Driven Jaynes–Cummings model: lowest level of a sector

A doublet (σz = ±1, σ₊ = σ₋† = |↑⟩⟨↓|) couples to an untruncated oscillator a. In units of a's quantum,
H = a†a + 0.1σz + 0.8(aσ₊ + a†σ₋) + 1.5(σ₊ + σ₋).
Enclose the lowest energy E among the states that H connects to |0,↓⟩ (no quanta).

Bounds are rounded outwards (lower ones down, upper ones up). Gaps, misses and percentage errors come from the printed numbers.

aσ₊ annihilates |0,↓⟩, and σ₊ and a†σ₋ alternately generate |0,↓⟩, |0,↑⟩, |1,↓⟩, |1,↑⟩, |2,↓⟩, …. In this chain d(n) = ⟨n|H|n⟩ and β(n) = ⟨n−1|H|n⟩², counting sites from 0.
|j,↓⟩: d(2j) = j − 0.1, β(2j) = 0.64j.
|j,↑⟩: d(2j+1) = j + 0.1, β(2j+1) = 2.25.
Thus d = −0.1, 0.1, 0.9, 1.1, 1.9, 2.1, 2.9, 3.1, … and β = 0, 2.25, 0.64, 2.25, 1.28, 2.25, 1.92, 2.25, ….

For any weight q > 0, a link can lower the energy by at most qψ(n)² + (β/q)ψ(n−1)², by a completed square. So H ≥ diag R, with R(n) = d(n) − q(n) − β(n+1)/q(n+1) and q(0) = 0. The weights q(2j) = j and q(2j+1) = 1.25 give
R(2j) = j − 0.1 − j − 1.8 = −1.9,
R(2j+1) = j + 0.1 − 1.25 − 0.64 = j − 1.79.
So R = −1.9, −1.79, −1.9, −0.79, −1.9, … and E ≥ R(0) = −1.9.

Now keep sites 0 to 6 exact. For the tail, q(2j) = 0.8j and q(2j+1) = 2.5 give
R(2j) = j − 0.1 − 0.8j − 0.9 = 0.2j − 1,
R(2j+1) = j + 0.1 − 2.5 − 0.8 = j − 3.2.
Beyond site 6, R(n) ≥ R(7) = −0.2 ≥ x = −1.699, so there the pivots of H − x, eliminated inwards by p(n) = d(n) − x − β(n+1)/p(n+1), are at least q(n). From q(7) = 2.5, rounding down:
p(6): 4.599 − 2.25/2.5 → 3.699
p(5): 3.799 − 1.92/3.699 → 3.279
p(4): 3.599 − 2.25/3.279 → 2.912
p(3): 2.799 − 1.28/2.912 → 2.359
p(2): 2.599 − 2.25/2.359 → 1.645
p(1): 1.799 − 0.64/1.645 → 1.409
p(0): 1.599 − 2.25/1.409 → 0.002
All are positive, so E ≥ −1.699. The state ψ = (19, −20, 10, −6, 2, −1) has Σψ² = 902 and Σdψ² = −36.1 + 40 + 90 + 39.6 + 7.6 + 2.1 = 143.2, and the links subtract 2(380√2.25 + 200√0.64 + 60√2.25 + 12√1.28 + 2√2.25) ≥ 1673.15, so ⟨H⟩ ≤ (143.2 − 1673.15)/902 ≤ −1.696.

The coupling lowers the level by S = d(0) − E ≈ 1.60. Each row is a separate certificate, whose pivots keep more digits than the worked ones.
last site kept | lower (pivots) | upper (chain cut there) | gap/S | time
1 | −2.20 (tail) | −1.50 | 0.44 | 2 ms
2 | −2.20 (tail) | −1.62 | 0.36 | 3 ms
4 | −1.6993 | −1.6942 | 0.0032 | 3 ms
6 | −1.69770 | −1.69755 | 9.4e-5 | 3 ms
8 | −1.6976289 | −1.6976272 | 1.1e-6 | 3 ms
10 | −1.697627976 | −1.697627964 | 7.5e-9 | 3 ms
(tail): set by the least R further out.

The bound −1.9 misses by 13% of S, of which 49% is ⟨R⟩ − R(0) and 51% the dropped squares. Uncertified, ⟨a†a⟩ ≈ 0.165 and ⟨σz⟩ ≈ −0.015.

Second-order perturbation theory about site 0 gives −0.1 − 2.25/0.2 ≈ −11.350, which is too low by 603% of S. Fourth order adds (2.25/0.2²)(2.25/0.2 − 0.64/1) ≈ 596.813, and the sum, 585.463, is too high by 36698% of S.

With the couplings scaled by λ, new round weights, and the miss and S taken from each row's upper bound:
λ | bound from the least R | E | its miss/S
0.25 | −0.4750 | [−0.4008, −0.4007] | 25%
0.5 | −0.8500 | [−0.8087, −0.8086] | 5.8%
1.5 | −3.475 | [−2.668, −2.667] | 31%
2 | −4.600 | [−3.716, −3.715] | 24%
3 | −8.20 | [−6.05, −6.04] | 36%